Completing the square for a Hulthén potential with exponential terms

(a) A particle in three dimensions has H = −∇² + V with V = −10/(e^r − 1) + e^(−2r) (ħ²/2m = 1). E₀ is its lowest energy. Bound E₀ from below by factorizing H, and from above by a trial state.
(b) As in (a), with V = −10/(e^r − 1) + 10e^(−2r).
(c) As in (a), with V = −10/(e^r − 1) + 16e^(−2r).

Bounds are rounded outwards (lower ones down, upper ones up). Gaps, and the percentages by which bounds miss, come from the rounded numbers as printed.

(a) The ground state has no node, so work among s states. On u = rψ, with u(0) = 0, H acts as −u″ + Vu. Put z = 1 − e^(−r) ∈ (0, 1), so that z′ = 1 − z and V = −10/z + 11 − 2z + z².

For real W(r), integrating ‖u′ + Wu‖² by parts gives H = A†A + U, with A = d/dr + W and U = V + W′ − W² (it is enough to treat u that vanish near r = 0). As A†A ≥ 0, E₀ ≥ inf U, and a number lies under U if the difference can be written with no negative term.

With W = a/z + b + kz + sz², U = −(a² + a)/z² + (−2ab + a − 10)/z − 2ak − b² + k + 11 + (−2as − 2bk − k + 2s − 2)z + (−2bs − k² − 2s + 1)z² − 2ksz³ − s²z⁴, and inf U is largest near a = −1.00, b = 5.50, k = −0.142 and s = 0.0767. For W = −1/z + 11/2 − 17z/120 + 3z²/40,
  W′ = 1/z² − 1/z − 17/120 + 7z/24 − 3z²/20 and W² = 1/z² − 11/z + 458/15 − 41z/24 + 12169z²/14400 − 17z³/800 + 9z⁴/1600
  U = −787/40 + 71z²/14400 + 17z³/800 − 9z⁴/1600
  U + 787/40 = 71z²/14400 + 17z³/800 − 9z⁴/1600 = z³(17/800 − 9z/1600) + 71z²/14400 ≥ 0
so E₀ ≥ −787/40 = −19.675.

Upper bound. The mean energy of any trial state is at least E₀. The state u = z e^(−ar) has ⟨zⁿ⁺¹⟩/⟨zⁿ⟩ = (n + 3)/(2a + n + 3), and kinetic energy a(a + 1). So ⟨H⟩ = a(a + 1) − 10(a + 1) + 11 − 6/(2a + 3) + 6/((a + 2)(2a + 3)), which has a minimum near a = 4.47, and a = 67/15 gives E₀ ≤ 5494/225 − 164/3 + 11 − 90/179 + 1350/17363 < −19.67393.

So −19.67500 ≤ E₀ ≤ −19.67393, a gap of 0.0054% of the binding energy. Numerically (uncertified) E₀ ≈ −19.674085. On the same scale the lower bound misses it by 0.0047%, and the upper by 0.00079%. In the numerical state, ⟨A†A⟩ makes up under 1% of E₀ + 787/40 and ⟨U + 787/40⟩ the rest.

(b) Put z = 1 − e^(−r) ∈ (0, 1), so that z′ = 1 − z and V = −10/z + 20 − 20z + 10z².

With W = a/z + b, U = −(a² + a)/z² + (−2ab + a − 10)/z + 20 − b² − 20z + 10z², and inf U is largest near a = −0.934 and b = 5.01. For W = 5 − 11/(12z),
  W′ = 11/(12z²) − 11/(12z) and W² = 121/(144z²) − 55/(6z) + 25
  U = 11/(144z²) − 7/(4z) − 5 − 20z + 10z²
  z²(U + 17) = 11/144 − 7z/4 + 12z² − 20z³ + 10z⁴ = 10(z² − z + 1/12)² + (1/3)(z − 1/8)² + 1/576 ≥ 0
so E₀ ≥ −17.

Upper bound. The state u = z e^(−ar) has ⟨zⁿ⁺¹⟩/⟨zⁿ⟩ = (n + 3)/(2a + n + 3), and kinetic energy a(a + 1). So ⟨H⟩ = a(a + 1) − 10(a + 1) + 20 − 60/(2a + 3) + 60/((a + 2)(2a + 3)), which has a minimum near a = 4.18, and a = 13/3 gives E₀ ≤ 208/9 − 160/3 + 20 − 36/7 + 108/133 = −17420/1197 < −14.55.

So −17.00 ≤ E₀ ≤ −14.55, a gap of 17% of the binding energy. Numerically (uncertified) E₀ ≈ −14.591. On the same scale the lower bound misses it by 17%, and the upper by 0.28%. In the numerical state, ⟨A†A⟩ makes up 7% of E₀ + 17 and ⟨U + 17⟩ the other 93%.

(c) Put z = 1 − e^(−r) ∈ (0, 1), so that z′ = 1 − z and V = −10/z + 26 − 32z + 16z².

With W = a/z + b, U = −(a² + a)/z² + (−2ab + a − 10)/z + 26 − b² − 32z + 16z², and inf U is largest near a = −0.896 and b = 4.72. For W = 19/4 − 7/(8z),
  W′ = 7/(8z²) − 7/(8z) and W² = 49/(64z²) − 133/(16z) + 361/16
  U = 7/(64z²) − 41/(16z) + 55/16 − 32z + 16z²
  z²(U + 46/3) = 7/64 − 41z/16 + 901z²/48 − 32z³ + 16z⁴ = 16(z² − z + 3/40)² + (89/240)(z − 39/178)² + 7/4450 ≥ 0
so E₀ ≥ −46/3 > −15.34.

Upper bound. The state u = z e^(−ar) has ⟨zⁿ⁺¹⟩/⟨zⁿ⟩ = (n + 3)/(2a + n + 3), and kinetic energy a(a + 1). So ⟨H⟩ = a(a + 1) − 10(a + 1) + 26 − 96/(2a + 3) + 96/((a + 2)(2a + 3)), which has a minimum near a = 3.95, and a = 4 gives E₀ ≤ 20 − 50 + 26 − 96/11 + 16/11 = −124/11 < −11.27.

So −15.34 ≤ E₀ ≤ −11.27, a gap of 36% of the binding energy. Numerically (uncertified) E₀ ≈ −11.322. On the same scale the lower bound misses it by 35%, and the upper by 0.46%. In the numerical state, ⟨A†A⟩ makes up 10% of E₀ + 46/3 and ⟨U + 46/3⟩ the other 90%.